Proving the ground-state spin of a linear trimer of e_g ions with five electrons as the crystal field varies

The cluster has six orbitals and five electrons, with model parameters in eV:
- ions A, B and C: orbitals z² and x²−y² at ε = 0, with z² raised by 1; U = 3, J = 0.7
Each atom has Σ εᵢnᵢ + U Σ nᵢ↑nᵢ↓, plus Kanamori's (U − 5J/2)nᵢnⱼ − 2J Sᵢ·Sⱼ + J(c†ᵢ↑c†ᵢ↓cⱼ↓cⱼ↑ + h.c.) for each pair of its orbitals. The hopping −t Σσ (c†ᵢσ cⱼσ + h.c.) has t = 1 for A(z²)–B(z²) and B(z²)–C(z²).

Let H(λ) be this Hamiltonian with λ eV added to the levels of A(x²−y²), B(x²−y²) and C(x²−y²). E(S) is the finite model's lowest energy with five electrons and total spin S. Which spin is lowest at each point of 0.5 ≤ λ ≤ 4?

Lower bounds are rounded down (after a tiny safety margin that can shift even round values), intervals where the spin is proved are rounded inwards, and those that contain a crossing outwards. Percentages come from the printed intervals.

Values on a grid prove nothing in between, but each E is a minimum of functions linear in λ, and so is concave. It therefore lies above the chord through any two lower bounds, between their points, and below the straight line ⟨H(λ)⟩ of any one trial state, whose slope is that state's occupation of the raised orbitals. The lower bounds below come from verified Cholesky factorizations (the numbers of multiplets are 210 for S = 1/2 and 84 for S = 3/2; 0.3 s in all), and the lines from the lowest state at each point, rounded upwards.

λ | E(1/2) ≥ | line above E(1/2) | E(3/2) ≥ | line above E(3/2) | other spins ≥
0.5 | 3.5032 | 2.0033 + 3.0001λ | 3.5674 | 2.0675 + 3.0001λ | 3.8857
1 | 5.0032 | 2.0033 + 3.0001λ | 5.0674 | 2.0675 + 3.0001λ | 5.3857
1.3 | 5.9032 | 2.0033 + 3.0001λ | 5.9674 | 2.0675 + 3.0001λ | 6.2857
1.4 | 6.2032 | 2.0033 + 3.0001λ | 6.2021 | 3.3865 + 2.0113λ | 6.5857
1.5 | 6.4499 | 3.4349 + 2.0102λ | 6.4032 | 3.3879 + 2.0103λ | 6.8857
2 | 7.4539 | 3.4416 + 2.0063λ | 7.4074 | 3.3938 + 2.0069λ | 8.3857
2.5 | 8.4565 | 3.446 + 2.0043λ | 8.4102 | 3.3982 + 2.0049λ | 9.7999
2.6 | 8.6345 | 5.8728 + 1.0623λ | 8.6107 | 3.3989 + 2.0046λ | 9.9999
3 | 9.0553 | 5.9247 + 1.0436λ | 9.4123 | 3.4015 + 2.0037λ | 10.7999
4 | 9.4361 | 9.2497 + 0.0467λ | 10.6408 | 6.5675 + 1.0184λ | 12.7999

The lines above E(1/2) from λ = 3 and 4 meet at λ ≈ 3.33534, at a height of 9.4055. The nearest rival chord, under E(3/2), is at 9.8243 there and clears both ends too, so S = 1/2 on that whole interval. Between λ = 1.3 and 1.4, the chord under E(3/2) minus the line 2.0033 + 3.0001λ above E(1/2) goes from 0.06397 to −0.00134, which gives S = 1/2 from 1.3 up to 1.3979. Between λ = 2.6 and 3, the chord under E(1/2) minus the line 3.3989 + 2.0046λ above E(3/2) goes from 0.02364 to −0.3574, which gives S = 3/2 from 2.6 up to 2.6248. The points were chosen one at a time, each near the middle of a long stretch that was still open. Using every interval's chords and the lines from its two ends, they decide this much:

point added | proved | share of the range left open
0.5 and 4 | S = 1/2 on (0.5, 0.56) and (3.4, 4) | 81%
2 | S = 1/2 on (0.5, 0.64) and (3.24, 4); S = 3/2 on (1.93, 2.04) | 71%
1 | S = 1/2 on (0.5, 1.09) and (3.24, 4); S = 3/2 on (1.9, 2.04) | 57%
2.5 | S = 1/2 on (0.5, 1.09) and (3.17, 4); S = 3/2 on (1.9, 2.53) | 41%
1.5 | S = 1/2 on (0.5, 1.19) and (3.17, 4); S = 3/2 on (1.45, 2.53) | 26%
3 | S = 1/2 on (0.5, 1.19) and (2.63, 4); S = 3/2 on (1.45, 2.55) | 9.7%
1.3 | S = 1/2 on (0.5, 1.37) and (2.63, 4); S = 3/2 on (1.44, 2.55) | 4.3%
2.6 | S = 1/2 on (0.5, 1.377) and (2.626, 4); S = 3/2 on (1.436, 2.624) | 1.7%
1.4 | S = 1/2 on (0.5, 1.3979) and (2.6256, 4); S = 3/2 on (1.3992, 2.6248) | 0.060%

The doublet and the quartet cross somewhere in 1.3979 ≤ λ ≤ 1.3992. At λ = 1.4 their lines' slopes are 3.0001 and 2.0113, so raising λ favours the quartet. The quartet and the doublet cross somewhere in 2.6248 ≤ λ ≤ 2.6256. At λ = 2.6 their lines' slopes are 2.0046 and 1.0623, so raising λ favours the doublet.